A lower bound worked in full for ketene (H₂CCO), (4e, 3o)

The model geometry is planar C2v, with these bond lengths in Å: C1–C2 1.32; C2–O 1.16; C1–H1, C1–H2 1.09. Angles: C1–C2–O 180°, H1–C1–C2 120°. H is the Coulomb Hamiltonian of 4 electrons in the 3 natural orbitals of a ¹A₁ CASSCF/def2-SVP solution, with 9 inner orbitals (7 a₁, 2 b₂) kept full.

Orbitals (C2v labels; main atomic weights):
1 (b₁): π(C2–O); O 2p 76%, C2 2p 23%
2 (b₁): π(C1–C2); C1 2p 65%, C2 2p 25%
3 (b₁): π*(C1–C2, C2–O); C2 2p 52%, C1 2p 35%

With E_pq = Σ_σ a†_pσ a_qσ, and leaving out the constant energy of the nuclei and inner orbitals, H = Σ h_pq E_pq + ½ Σ (pq|rs)(E_pq E_rs − δ_qr E_ps). The integrals below, rounded to whole millihartrees (mEh), define this finite model, whose lower bounds say nothing about the continuum. Those not related to them by permutation symmetry are zero.
h₁₁ = −1877, h₂₂ = −1408, h₃₃ = −1197, h₁₂ = −5, h₁₃ = −18, h₂₃ = 133
(11|11) = 657, (22|22) = 448, (33|33) = 479, (11|22) = 318, (11|33) = 404, (22|33) = 439
(12|12) = 48, (13|13) = 77, (23|23) = 125
(11|12) = −83, (11|13) = 81, (11|23) = −123, (12|13) = −58, (12|22) = 36, (12|23) = 16, (12|33) = 26, (13|22) = −28, (13|23) = 3, (13|33) = −30, (22|23) = 49, (23|33) = −2

Enclose its lowest singlet energy E by a trial state and a certificate short enough to check.

Energy bounds are rounded outwards (lower ones down, upper ones up), and floors on eigenvalues are rounded down. Gaps come from the printed energies.

The determinant Φ with occupations |220⟩ has E₀ = 2h₁₁ + 2h₂₂ + (11|11) + (22|22) + 4(11|22) − 2(12|12) = −4289. These orthogonal functions have its spin:
E₃₂²Φ/2, with coupling to Φ (23|23) = 125, lies −2h₂₂ + 2h₃₃ − (22|22) + (33|33) − 4(11|22) + 4(11|33) + 2(12|12) − 2(13|13) = 739 above it
E₃₁²Φ/2, with coupling to Φ (13|13) = 77, lies −2h₁₁ + 2h₃₃ − (11|11) + (33|33) − 4(11|22) + 4(22|33) + 2(12|12) − 2(23|23) = 1512 above it
On Φ and these, H − E₀ has the lower triangle [0; 125, 739; 77, 48, 1512]. The coefficients 1, −0.16, −0.05 give E ≤ −4289 − 24.2336/1.0281 ≤ −4312.57. Full CI, which is numerically exact, gives E ≤ −4312.612, so the correlation energy E₀ − E is 23.612 mEh.

On 4 electrons, H is a sum over pairs of K = (h + h′)/3 + v, where h and h′ act on the pair's two electrons and v is their repulsion. A singlet has on average 3 singlet and 3 triplet pairs. Each costs at least K's lowest eigenvalue for its spin (the D condition). The normalized pair 11 has 2×(−1877)/3 + 657 = −594.3, and 12 has (−1877 − 1408)/3 + 318 ± 48. Here are K's blocks, as rounded lower triangles, each with a floor on its eigenvalues that was proved by exact elimination.
Singlet 11, 12, 13, 22, 23, 33: [−594.3; −119.7, −729.0; 106.1, −136.7, −543.7; 48.0, 48.6, 22.6, −490.7; −82.0, −18.0, 27.3, 132.0, −304.3; 77.0, 4.2, −50.9, 125.0, 59.9, −319.0] ≥ −841.9
Triplet 12, 13, 23: [−825.0; −20.7, −697.7; 50.0, 21.3, −554.3] ≥ −838.2
So E ≥ −3×841.9 − 3×838.2 = −5040.3, a gap of 3082% of the correlation energy.

Holes give the Q condition. The full shell has the Fock elements F₁₁ = −1877 + 657 + 2×318 − 48 + 2×404 − 77 = 99, F₂₂ = −1408 + 448 + 2×318 − 48 + 2×439 − 125 = 381, F₃₃ = −1197 + 479 + 2×404 − 77 + 2×439 − 125 = 766, F₁₂ = −3, F₁₃ = −39 and F₂₃ = −8, and the energy tr(h + F) = −3236. Its 2 holes have −F for h and the same repulsion, and form one singlet pair.
Singlet 11, 12, 13, 22, 23, 33: [459.00; −113.14, −114.00; 169.71, −173.00, −384.00; 48.00, 55.15, 22.63, −314.00; −82.02, 27.00, 32.00, 80.61, −583.00; 77.00, 4.24, 12.73, 125.00, 8.49, −1053.00] ≥ −1076.62
So E ≥ −3236 − 1076.62 = −4312.62, which is exact but for rounding, since any state of one pair is allowed.